Contact forces on a line: energy bounds for AABBC with masses 1 : 2 : 2

Particles on a continuous line, at zero total momentum, have H = Σpᵢ²/2mᵢ − Σgᵢⱼ δ(xᵢ − xⱼ), with ħ = 1, masses m_A = 1, m_B = 2 and m_C = 2, and couplings g_AA = 1, g_AB = 4, g_AC = −1, g_BB = 1 and g_BC = 1. Like particles are bosons. Bound the bottom E of the spectrum of AABBC, and test its stability.

Bounds given as decimals are rounded outwards (lower ones down, upper ones up), and decimal values of ε down. Percentages come from the printed numbers.

Pairs. If the kinetic energy is shared out as Σaᵢⱼpᵢⱼ², with pᵢⱼ conjugate to xᵢ − xⱼ, each attractive pair contributes at least −g²/4a. With μ the reduced mass, the naive a = 1/(8μ) drops the pairs' overall motion, and Hall and Post's a = (mᵢ + mⱼ)/(2μΣm) does not. Their optimized version also mixes spectators' momenta into each pᵢⱼ (particles are numbered alphabetically). Percentages are gaps to the best upper bound, relative to its size.
The attractive pairs AA, AB, BB and BC get a = (1/4, 3/16, 1/8, 1/8) and E ≥ −1 + 4 × (−64/3) − 2 + 2 × (−2) = −277/3 (188%), or a = (1/4, 9/32, 1/4, 1/4) and E ≥ −1 + 4 × (−128/9) − 1 + 2 × (−1) = −548/9 (90%). With p₁₂ = (p₁ − p₂)/2, p₁₃ = (p₁ − p₃)/2 − (31/180)p₂ − (1/18)p₄ − (3/20)p₅, p₃₄ = (p₃ − p₄)/2 and p₃₅ = (p₃ − p₅)/2 + (193/512)(p₁ + p₂) + (11/32)p₄, the shares can be a = (0.1331, 0.4795, 0.1112, 0.2021), rounded down, and E ≥ −39.97 (25%).

Orderings. Cut space into the orderings of the particles, and split each contact's g into shares y and y′ for the two orderings that meet there. In one ordering, give the particles numbers u that step up by y from left to right. Completing the squares |∂ᵢΨ + 2mᵢuᵢΨ|², with Σmu shifted to 0, absorbs those shares and leaves the energy ε = −2[Σmu² − (Σmu)²/Σm], so E ≥ min ε. One choice is y = g/2. Another is Barta's, 2mᵢuᵢ = −∂ᵢ ln ψ for ψ = exp(−Σκᵢⱼ|xᵢ − xⱼ|) with κ = μg, and then ε is ψ's local energy. Mirror images are counted together.
Here κ = 1/2 (AA), 8/3 (AB), −2/3 (AC), 1 (BB) and 1 (BC).
ordering | ε for y = g/2 | 2mu from ψ | its ε
AABBC | −399/16 | −31/6, −25/6, 10/3, 16/3, 2/3 | −1153/36
AABCB | −399/16 | −31/6, −25/6, 10/3, −4/3, 22/3 | −1393/36
AACBB | −39/16 | −31/6, −25/6, −10/3, 16/3, 22/3 | −1633/36
ABABC | −355/4 | −31/6, −2, 7/6, 16/3, 2/3 | −89/4
ABACB | −115/4 | −31/6, −2, 7/6, −4/3, 22/3 | −347/12
ABBAC | −479/16 | −31/6, −2, 0, 13/2, 2/3 | −427/12
ABBCA | −207/16 | −31/6, −2, 0, 2, 31/6 | −1033/36
ABCAB | −91/4 | −31/6, −2, 0, −1/6, 22/3 | −1001/36
ABCBA | −27 | −31/6, −2, 0, 2, 31/6 | −1033/36
ACABB | −55/4 | −31/6, −2, −11/2, 16/3, 22/3 | −1801/36
ACBAB | −211/4 | −31/6, −2, 0, −1/6, 22/3 | −1001/36
BAABC | −1015/16 | −22/3, 1/6, 7/6, 16/3, 2/3 | −769/36
BAACB | −255/16 | −22/3, 1/6, 7/6, −4/3, 22/3 | −1009/36
BABAC | −331/4 | −22/3, 1/6, 0, 13/2, 2/3 | −1249/36
BACAB | −19 | −22/3, 1/6, 0, −1/6, 22/3 | −323/12
BBAAC | −375/16 | −22/3, −16/3, 11/2, 13/2, 2/3 | −683/12
Halving is limited by ABABC, where u = (0, 2, 4, 6, 13/2) and E ≥ −2[361/2 − 33²/8] = −355/4 (177%). Barta's choice is limited by BBAAC, and gives E ≥ −683/12 (78%).

Best shares. Maximizing min ε, with y + y′ ≥ g at each contact, is a convex problem, whose solution is rounded here. The last column compares its multipliers with the orderings' probabilities in the best one-term trial state, each rounded so that they add up to 1.
ordering | y | ε | probability
AABBC | 0.5, 2.94, 0.5, −1.12 | −32.54 | 0.139 / 0.137
AABCB | 0.5, 2.52, −1.04, 2.12 | −32.49 | 0.016 / <0.001
AACBB | 0.5, 0.65, 2.04, 0.5 | −32.41 | 0.008 / <0.001
ABABC | 2.25, 1.06, 1.41, −1.53 | −32.39 | 0.150 / 0.183
ABACB | 2.01, 1.48, −1.51, 2.53 | −32.61 | 0.019 / <0.001
ABBAC | 2.56, 0.5, 2.59, −2.71 | −32.47 | 0.201 / 0.219
ABBCA | 2.56, 0.5, 0.65, 1.71 | −32.52 | 0.015 / 0.001
ABCAB | 2.29, 0.41, 0.51, 1.55 | −32.44 | 0.012 / <0.001
ABCBA | 2.45, 0.35, 0.35, 2.45 | −32.34 | 0.008 / <0.001
ACABB | 1.45, −1.65, 3.23, 0.5 | −32.49 | 0.010 / <0.001
ACBAB | 1.76, 0.59, 0.77, 1.44 | −32.48 | 0.011 / 0.001
BAABC | 1.75, 0.5, 1.75, −1.67 | −32.58 | 0.106 / 0.149
BAACB | 1.99, 0.5, −1.3, 2.67 | −32.44 | 0.013 / <0.001
BABAC | 1.44, 1.05, 2.25, −2.76 | −32.42 | 0.151 / 0.177
BACAB | 1.71, 0.3, 0.3, 1.71 | −32.69 | 0.004 / <0.001
BBAAC | 0.5, 2.95, 0.5, −2.45 | −32.52 | 0.137 / 0.133
So E ≥ −32.69, and with six decimals in y, E ≥ −32.48 (1.3%, 0.1 s).

Upper bounds. The state exp(−Σ c × gap between neighbours) is continuous if each rate c depends only on the two groups that the gap separates, and an ordering then has weight Π1/c, as does its mirror image.
Barta's ψ has c = 31/6 (A|ABBC), 22/3 (B|AABC), 2/3 (C|AABB), 28/3 (AA|BBC), 43/6 (AB|ABC), 43/6 (AC|ABB), 38/3 (BB|AAC) and 6 (BC|AAB), and the weighted mean of its ε gives E ≤ −31.08. Rates (5.6, 6.9, 0.012, 10, 7.5, 5.7, 10, 6.8) give −31.88, and a sum of six such terms gives −32.05 (5.1 s).

Result. The same method bounds the fragments, whose energies are the break-up thresholds. For the whole cluster, −32.48 ≤ E ≤ −32.05. The thresholds obey E(AABB) ≥ −32.33, E(ABBC) ≥ −14.99, E(ABB) + E(AC) ≥ −14.15 and E(AAB) + E(BC) ≥ −13.05, and the rest are no lower than the last, so stability is not proved.